Weighted clusters for a compass-type model on the Pt₃O₄ net, K = (−1, −1)

Spins 1/2 with Pauli matrices σ = (X, Y, Z) sit on the infinite Pt₃O₄ net (four- and three-coordinated sites). Its 3D cell has 14 sites (A1 to A4, B1, B2, C1 to C8), and C5(0,0,−1) is C5 shifted by (0,0,−1) cells. Each cell's 24 bonds form two symmetry classes:
class 1, K₁ = −1: x-bonds A1–C5, A1–C6, A2–C3, A2–C5(0,0,−1), A3–C3, A3–C8, A4–C6(0,0,1), A4–C8; y-bonds A1–C1, A1–C2, A2–C2, A2–C4, A3–C4(0,0,1), A3–C7, A4–C1, A4–C7(0,0,1) (making one-dimensional strands)
class 2, K₂ = −1: x-bonds B1–C1, B1–C4(−1,1,1), B2–C2, B2–C7(−1,−1,0); y-bonds B1–C5(0,1,0), B1–C8(−1,0,0), B2–C3(−1,0,0), B2–C6(0,−1,0) (making four-arm stars)
H = Σ K σᵞᵢσᵞⱼ counts each bond once. Here γ is the bond's own axis. Bound the ground-state energy per site, e.

Bounds are rounded outwards (lower ones down, upper ones up). Gaps and percentages come from the printed numbers.

Let k₁, k₂ be the means of ⟨σᵞσᵞ⟩ over each class. Then e = −(8/7)k₁ − (4/7)k₂. A symmetry that permutes the bonds' axes permutes X, Y and Z with them, by a rotation that includes time reversal if the permutation is odd. A site's half of its bonds splits by axis into anticommuting sums, with norms (1, 1) at A1, (1, 1) at B1 and (0.5, 1) at C1. Their squares add, so e ≥ −(2/7)√(1² + 1²) − (1/7)√(1² + 1²) − (4/7)√(0.5² + 1²) ≥ −1.2450.

Any state bounds e from above. These repeat a unit along the given cell vectors, perhaps with commuting or disjoint gates on top, so that interval arithmetic can evaluate them on the infinite lattice.
optimized unit | repeated by | e ≤
14 unentangled spins | (1,0,0) (0,1,0) (0,0,1) | −0.9035
14 spins with 24 commuting gates exp(−iθSᶻSᶻ), one a bond, in local axes | (1,0,0) (0,1,0) (0,0,1) | −0.9824
two 14-site clusters | (1,1,0) (1,−1,0) (0,0,1) | −0.9742
two 14-site clusters joined by five 4-site, two 3-site and one 2-site gate | (1,1,0) (1,−1,0) (0,0,1) | −0.9899

For Anderson's cluster bound, spread one cell's total couplings, −16 for k₁ and −8 for k₂, over the matching terms in a cluster, to make an operator W. Averaged over its symmetry copies, ⟨W⟩ = 14e in the ground state, so e ≥ λ/14 for its lowest eigenvalue λ. The weights can be tuned, and other terms added with weights that cancel over equivalent places, since neither changes that average. These are six of 50 clusters tried with tuned weights, each the best trade-off of bound and simplicity in its size range, except IV, picked as a weaker contrast:
I, a class-1 bond with three of its five neighbours: A1, C5, C1, A2(0,0,1), B1(0,−1,0)
II, a class-1 bond with four of its five neighbours and one further site: A1, C5, C1, C2, A2(0,0,1), B1(0,−1,0), B2
III, A1 with its four neighbours and four further sites: A1, C1, C2, C5, C6, B1, B2, B1(0,−1,0), B2(0,1,0)
IV, a class-2 bond with its five neighbours and two further sites: B1, C1, C4(−1,1,1), C5(0,1,0), C8(−1,0,0), A1, A4, A3(−1,1,0), A2(−1,1,1)
V, a class-1 bond with its five neighbours and four further sites: A1, C5, C1, C2, A2(0,0,1), B1(0,−1,0), C6, C4(−1,0,1), C4(0,0,1), B2, B1
VI, A1 with its four neighbours and nine further sites: A1, C1, C2, C5, C6, B1, B2, B1(0,−1,0), B2(0,1,0), C3(−1,0,0), C7(−1,0,0), C8(−1,0,0), C4(−1,0,1), A3(−1,0,0)

The table has certified lower bounds on e, with the number of free weights in brackets. The gap is from a row's best bound to the best trial state's energy, relative to that energy's magnitude, 0.9899.
cluster | sites | bonds by class | equal weights | tuned weights | added pair terms | added four-site terms | gap | seconds
I | 5 | 3+1 | −1.1664 | −1.1429 (2) | −1.1429 (10) | −1.1429 (16) | 15% | 0.1
II | 7 | 4+2 | −1.1643 | −1.1158 (4) | −1.1158 (24) | not run | 13% | 0.2
III | 9 | 4+4 | −1.0888 | none free | −1.0888 (1) | not run | 10% | 0.1
IV | 9 | 4+4 | −1.4523 | −1.2778 (1) | −1.2778 (8) | not run | 29% | 0.2
V | 11 | 6+4 | −1.1767 | −1.0963 (8) | −1.0958 (83) | not run | 11% | 21
VI | 14 | 8+8 | −1.0551 | none free | none free | not run | 6.6% | 6
The 7 sites of II beat the 9 of IV by 0.162.

Number the sites of VI from 1 to 14. Equal weights put −2 for k₁ on 1–2, 1–3, 1–4, 1–5, 10–14, 11–14, 12–14, 13–14; −1 for k₂ on 2–6, 3–7, 4–8, 5–9, 6–12, 7–10, 8–13, 9–11. Interval Cholesky factorization proves W ≥ −14.7703, so e ≥ −1.0551.

So −1.0551 ≤ e ≤ −0.9899, which is 0.0864 to 0.1516 below the unentangled state's −0.9035. Diagonalizing 14 sites with periods (1,0,0) (0,1,0) (0,0,1) gives an uncertified −1.0204.
uncertified mean | optimum of cluster VI | best trial state | difference × coefficient in e
k₁ | 0.6269 | 0.6171 | 0.0112
k₂ | 0.5926 | 0.4982 | 0.0539
The last column adds up to 0.0651, which differs from cluster VI's gap of 0.0652 owing to rounding.

Reusing cluster III, without added terms, at other values of K₂ gives these bounds, beside its uncertified means:
K₂ | e ≥ | k₁ | k₂
−1.75 | −1.4135 | 0.54 | 0.80
−1.5 | −1.3009 | 0.56 | 0.77
−1.25 | −1.1923 | 0.58 | 0.74
−0.75 | −0.9920 | 0.62 | 0.65
−0.5 | −0.9052 | 0.65 | 0.56
0 | −0.8082 | 0.71 | 0.00
Used as a trial state at another K₂, the original ground state has energy e + ((4/7)k₂)(K₂ + 1), which can't be below that row's bound. Since e ≤ −0.9899, K₂ = 0 gives k₂ ≥ (−0.8082 + 0.9899)/(4/7) ≥ 0.317 and K₂ = −1.75 gives k₂ ≤ (−1.4135 + 0.9899)/(−3/7) ≤ 0.989.